An off-centre donor in a parabolic well and a perpendicular magnetic field

The confinement has ω_z = 2, and B = 0.2 lies along z. In effective atomic units and without spin, H = ½(p + A)² + 2(z − 0.5)² − 1/r, with A = (−0.1y, 0.1x, 0). Enclose E, the lowest level with L_z = m = −3, in the 3D continuum.

Bounds, including intermediate ones, are rounded outwards (lower ones down, upper ones up). Gaps and percentages come from the printed numbers.

In this sector H = H₀ − 1/r with H₀ = ½p² + 0.005ρ² + 2z² − 2z + 0.2, where ρ² = x² + y². Its transverse frequency is 0.1. Its spectrum in the sector starts at E₀ = 4·0.1 + 0.5·2 − 0.3 = 1.1.

Dropping the harmonic terms leaves the Coulomb level n = 4, so E ≥ −1/32 − 0.3. By the diamagnetic inequality, 0.35(p + A)² − 1/r ≥ −0.5/0.7. The rest of H is at least 0.5777, so E ≥ −0.1366. The tangent 0.005ρ² ≥ 0.2568 − 3.29875/ρ² turns |m| = 3 into 1.55 and n into 2.55, so dropping the well in z, E ≥ −0.1201. Giving 0.1p² to the attraction puts its level n = 4 at −0.03125/0.2. Then H₀ − 0.1p² starts at 1.4·√0.8 − 0.3 ≥ 0.9521. Together, E ≥ 0.7958. From above, the trial function r³ e^(−λr) with nℓ = 4f has ⟨H⟩ = 0.5λ² − 0.25λ + 0.2 + 5.1/λ², and λ = 1.9 gives E ≤ 2.9428.

To prove E ≥ ε, show that H − ε has no negative eigenvalue. For a share t of the kinetic energy, write H − ε = [t(p² + λ²)/2 − 1/r] + W. The bracket is diagonal in the Sturmians, which are Coulomb functions with the common exponent λ and ⟨1/r⟩ = 1. Its entries are tλn − 1, with n = radial nodes + ℓ + 1, so only the first few are negative. If W ≥ 0, then W ≥ WP(PWP)⁻¹PW for any projector P (Aronszajn), and with P on a few Sturmians that leaves a finite matrix. For one function φ, with w = ⟨s, Wφ⟩ on each Sturmian s, the determinant changes sign, so that one negative eigenvalue is lifted, if ⟨φ, Wφ⟩ + Σw²/(tλn − 1) < 0. Sturmians left out of a table have w = 0.

Take t = 0.182, λ = 1.3 and ε = 0.81. Then H₀ − 0.091p² starts at 1.4·√0.818 − 0.3 ≥ 0.96620. That is at least ε + tλ²/2 = 0.96379, so W ≥ 0. For the single Sturmian φ with nℓ = 4f,
  Wφ = [4.2536/r − 1.455 + 0.005ρ² + 2z² − 2z]φ.
The table has each operator's element between s and φ at λ = 1. By scaling, w is their sum with the weights −1.455/1.3 ≈ −1.1192, 0.005/1.3³ ≈ 0.0022758, 2/1.3³ ≈ 0.91033 and −2/1.3² ≈ −1.1834, plus 4.2536 for s = φ.
s (nℓ) | overlap | ρ² | z² | z | w | tλn − 1 | w²/(tλn − 1)
4f | 4 | 80 | 10 | 0 | 9.062 | −0.0536 | −1532
5f | −√2 | −60√2 | −15√2/2 | 0 | −8.266 | 0.183 | 373.4
5g | 0 | 0 | 0 | 5√2 | −8.368 | 0.183 | 382.6
6f | 0 | 40 | 5 | 0 | 4.643 | 0.4196 | 51.38
6g | 0 | 0 | 0 | −√5 | 2.646 | 0.4196 | 16.69
6h | 0 | −8√5 | 8√5 | 0 | 16.24 | 0.4196 | 628.5
7f | 0 | −4√30/3 | −√30/6 | 0 | −0.8476 | 0.6562 | 1.095
7h | 0 | 4√15/3 | −4√15/3 | 0 | −4.689 | 0.6562 | 33.51
The last column and ⟨φ, Wφ⟩ = 9.062 add up to −36 < 0. That lifts the bracket's only negative entry, so E ≥ 0.81.

Now P takes all Sturmians with n ≤ N. The upper bound is Rayleigh–Ritz's in the same shells, with its own λ, and both are checked in interval arithmetic.
N | functions | λ | t | lower | upper | gap/binding | seconds, given λ
4 | 1 | 1.3 | 0.19 | 0.79 | 3.0 | 12 | 0.01
5 | 3 | 1.5 | 0.15 | 0.82 | 2.2 | 7.5 | 0.01
6 | 6 | 1.5 | 0.14 | 0.840 | 1.83 | 5.4 | 0.01
8 | 15 | 1.5 | 0.127 | 0.865 | 1.41 | 2.9 | 0.02
10 | 28 | 2 | 0.081 | 0.876 | 1.20 | 1.8 | 0.01
13 | 55 | 2 | 0.076 | 0.893 | 1.03 | 0.74 | 0.02
17 | 105 | 2.5 | 0.051 | 0.904 | 0.952 | 0.26 | 0.03
23 | 210 | 3 | 0.036 | 0.9107 | 0.9214 | 0.058 | 0.08
31 | 406 | 4 | 0.0213 | 0.91451 | 0.91542 | 0.0049 | 0.5
39 | 666 | 4 | 0.02126 | 0.914876 | 0.914954 | 4.2e-4 | 3
λ and t are only roughly tuned in each row, so a row can do worse than an earlier bound. The binding energy obeys 0.185046 ≤ E₀ − E ≤ 0.185124, and relative gaps use its lower end. The earlier lower bounds fall short of the best upper one by 673% (free atom), 568% (diamagnetic inequality), 559% (tangent), 64% (shared kinetic energy) and 57% (one-function projection).

Keeping only the lowest angular momenta, at N = 23 and the same λ, with t searched afresh:
max ℓ | its weight in ψ at N = 39 (uncertified) | lower | upper
3 | 0.4843 | 0.74 | 2.8
4 | 0.0400 | 0.79 | 2.1
5 | 0.1825 | 0.81 | 1.79
6 | 0.0487 | 0.844 | 1.47
7 | 0.0810 | 0.849 | 1.40

The best Ritz function's moments (uncertified), with the first trial's in brackets, are ⟨1/r⟩ ≈ 0.198 (0.475), ⟨ρ²⟩ ≈ 31.6 (5.54), ⟨z²⟩ ≈ 0.499 (0.693) and ⟨z⟩ ≈ 0.499 (0).

Other levels, bounded the same way:
sector | level | lower | upper | level − E ≥ | ≤
m = 0 | 1 | 0.28636 | 0.28637 | −0.62860 | −0.62850
m = −1 | 1 | 0.76131 | 0.76135 | −0.15365 | −0.15352
m = −2 | 1 | 0.86911 | 0.86940 | −0.04585 | −0.04547

Varying B:
B | E₀ | binding at least | at most
0.14 | 1.07 | 0.1552 | 0.1599
0.2 | 1.1 | 0.18504 | 0.18513
0.28 | 1.14 | 0.21558 | 0.21571